Free energy of the Potts lattice gas on the medial martini lattice

The infinite medial martini lattice has sites A to F in each cell (x,y). The bonds are A–B, A–C, A–E(1,−1), A–F(0,−1), B–C, B–D, B–E, C–D, C–F, D–E, D–F, E–F(−1,0) and their translates, where a bare letter means cell 0. Each site is empty (0, with n = 0) or holds a particle a, b or c (n = 1). sᵢⱼ is 1 for two particles of the same species and otherwise 0. The Boltzmann weight has a factor 2^sᵢⱼ for each bond and 2^nᵢ for each site. Z sums these weights on a box of N sites with free boundaries. Bound p = lim (ln Z)/N, which is −βf per site.

Bounds are rounded outwards (lower ones down, upper ones up). Gaps and percentages come from the printed numbers.

Give the states 0, a, b, c independent probabilities (1/16, 5/16, 5/16, 5/16) on every site. By Gibbs–Bogoliubov, p is at least any state's entropy plus its mean log weight, here 1.26374 + (75/128) ln 2 + (15/16) ln 2, so p ≥ 2.3197.

Order the sites by y, then x, then letter, and write the weight as a product of one factor W per site, which depends on that site and on a few earlier ones, its shield. Summing over the last site turns its W into a number R(shield), and so on backwards, so each site multiplies Z by between min R and max R. Moving a positive factor from some sites in one W to their translates in another leaves p unchanged, and can make R more even. Each site is numbered 0, and its shield 1, 2, … is the first k of its list, but always includes those before the semicolon, with which it interacts.
A: E(1,−1), F(0,−1); F(−1,0), E(2,−1), F(1,−1), E(3,−1)
B: A; F(−1,0), E(2,−1), F(1,−1), E(−1,0), F(−2,0)
C: B, A; F(−1,0), E(2,−1), F(1,−1), E(3,−1)
D: C, B; F(−1,0), E(2,−1), F(1,−1), E(3,−1)
E: D, B, F(−1,0); E(−1,0), F(−2,0), C
F: D, C; E(2,−1), F(1,−1), E(3,−1), F(2,−1)
Shield states are listed up to permuting the species.

With nothing moved, only the sites that interact with site 0 matter.
A: W = 2^(n₀ + s₀₁ + s₀₂), so R(00) = 1 + 3×2 = 7, R(0a) = R(a0) = 1 + 4 + 2×2 = 9, R(aa) = 1 + 8 + 2×2 = 13, R(ab) = 1 + 2×4 + 2 = 11.
B: W = 2^(n₀ + s₀₁), so R(0) = 1 + 3×2 = 7, R(a) = 1 + 4 + 2×2 = 9.
C: W = 2^(n₀ + s₀₁ + s₀₂), so R(00) = 1 + 3×2 = 7, R(0a) = R(a0) = 1 + 4 + 2×2 = 9, R(aa) = 1 + 8 + 2×2 = 13, R(ab) = 1 + 2×4 + 2 = 11.
D: W = 2^(n₀ + s₀₁ + s₀₂), so R(00) = 1 + 3×2 = 7, R(0a) = R(a0) = 1 + 4 + 2×2 = 9, R(aa) = 1 + 8 + 2×2 = 13, R(ab) = 1 + 2×4 + 2 = 11.
E: W = 2^(n₀ + s₀₁ + s₀₂ + s₀₃), so R(000) = 1 + 3×2 = 7, R(00a) = R(0a0) = R(a00) = 1 + 4 + 2×2 = 9, R(0ab) = R(a0b) = R(ab0) = 1 + 2×4 + 2 = 11, R(aaa) = 1 + 16 + 2×2 = 21, R(aab) = R(aba) = R(abb) = 1 + 8 + 4 + 2 = 15, and otherwise R = 13.
F: W = 2^(n₀ + s₀₁ + s₀₂), so R(00) = 1 + 3×2 = 7, R(0a) = R(a0) = 1 + 4 + 2×2 = 9, R(aa) = 1 + 8 + 2×2 = 13, R(ab) = 1 + 2×4 + 2 = 11.
Hence 7 × 7 × 7 × 7 × 7 × 7 ≤ e^(6p) ≤ 13 × 9 × 13 × 13 × 21 × 13, and 1.945 ≤ p ≤ 2.584.

At k = 1, move factors from 1 of A to 0 of E; 2 of A to 0 of F; 1 of B to 0 of A; 2 of C to 0 of A; 1 of C to 0 of B; 2 of D to 0 of B; 1 of D to 0 of C; 2 of F to 0 of C; 1 of F to 0 of D and 1,2 of E to 0,2 of D.
A: W = 2^(n₀ + s₀₁ + s₀₂) · (4/5)^(−n₀ + n₁) · (3/4)^(−n₀ + n₂), so R(00) = 1 + 3×10/3 = 11, R(0a) = 3/4 + 5 + 2×5/2 = 43/4, R(a0) = 4/5 + 16/3 + 2×8/3 = 172/15, R(aa) = 3/5 + 8 + 2×2 = 63/5, R(ab) = 3/5 + 2×4 + 2 = 53/5.
B: W = 2^(2n₀ + s₀₁) · (3/4)^(−n₀ + n₁), so R(0) = 1 + 3×16/3 = 17, R(a) = 3/4 + 8 + 2×4 = 67/4.
C: W = 2^(n₀ + s₀₁ + s₀₂) · (4/5)^(−2n₀ + n₂) · (3/4)^n₁, so R(00) = 1 + 3×25/8 = 83/8, R(0a) = 4/5 + 5 + 2×5/2 = 54/5, R(a0) = 3/4 + 75/16 + 2×75/32 = 81/8, R(aa) = 3/5 + 15/2 + 2×15/8 = 237/20, R(ab) = 3/5 + 2×15/4 + 15/8 = 399/40.
D: W = 2^(n₀ − n₂ + s₀₁ + s₀₂) · (4/5)^n₁ · (4/3)^n₀ · (3/2)^(n₀n₂), so R(00) = 1 + 3×8/3 = 9, R(0a) = 1/2 + 4 + 2×2 = 17/2, R(a0) = 4/5 + 64/15 + 2×32/15 = 28/3, R(aa) = 2/5 + 32/5 + 2×8/5 = 10, R(ab) = 2/5 + 2×16/5 + 8/5 = 42/5.
E: W = 2^(n₀ + s₀₁ + s₀₂ + s₀₃) · (5/4)^n₀ · (2/3)^(n₁n₂), so R(000) = 1 + 3×5/2 = 17/2, R(00a) = R(0a0) = R(a00) = 11, R(0aa) = R(a0a) = 16, R(0ab) = R(a0b) = 27/2, R(aa0) = R(abc) = 32/3, R(aaa) = 2/3 + 40/3 + 2×5/3 = 52/3, R(aab) = R(aba) = R(abb) = 37/3, R(ab0) = 9.
F: W = 2^(n₀ + s₀₁ + s₀₂) · (4/3)^(n₀ − n₁) · (4/5)^n₂, so R(00) = 1 + 3×8/3 = 9, R(0a) = 4/5 + 64/15 + 2×32/15 = 28/3, R(a0) = 3/4 + 4 + 2×2 = 35/4, R(aa) = 3/5 + 32/5 + 2×8/5 = 51/5, R(ab) = 3/5 + 2×16/5 + 8/5 = 43/5.
Hence 53/5 × 67/4 × 399/40 × 42/5 × 17/2 × 43/5 ≤ e^(6p) ≤ 63/5 × 17 × 237/20 × 10 × 52/3 × 51/5, and 2.316 ≤ p ≤ 2.553.

Next, arbitrary moved factors are optimized for each side separately, the lower one by a local search. The upper bound is then the Markov entropy decomposition, which replaces the entropy per site by that of a site given its shield. Gaps are relative to Δ = p − 2.1661, the gain over uniformly random states, which is 0.280 at the midpoint of the best bounds.
k | shield states | p ≥ | p ≤ | gap/Δ | time
1 | 37 | 2.423 | 2.477 | 19% | 0.2 s
2 | 40 | 2.430 | 2.475 | 16% | 0.2 s
3 | 90 | 2.4445 | 2.4501 | 2.0% | 0.2 s
4 | 306 | 2.4457 | 2.4476 | 0.68% | 0.5 s
5 | 1,122 | 2.44634 | 2.44670 | 0.13% | 2 s
6 | 4,290 | 2.44637 | 2.44667 | 0.11% | 24 s

The Bethe approximation, 2.4203, lies 9.3% of Δ below the best lower bound. At k = 4, the upper bound is 2.584 with nothing moved, 2.5437 with one-site factors, 2.4498 with pairs and 2.4476 with triples, as with all factors.

The local distribution that attains the k = 6 upper bound has, uncertified, ⟨sᵢⱼ⟩ = 0.516 and ⟨nᵢ⟩ = 0.951, against 0.293 and 0.938 in the product state. With the weight 2^(nᵢ) changed to w^(nᵢ), the bounds on p are these.
w | product state ≥ | k = 4 ≥ | k = 4 ≤
5/4 | 1.888 | 2.0055 | 2.0070
3/2 | 2.053 | 2.1746 | 2.1762
5/3 | 2.150 | 2.2733 | 2.2750
2 | 2.319 | 2.4457 | 2.4476
5/2 | 2.529 | 2.6590 | 2.6610
3 | 2.703 | 2.8348 | 2.8369
5 | 3.196 | 3.3326 | 3.3349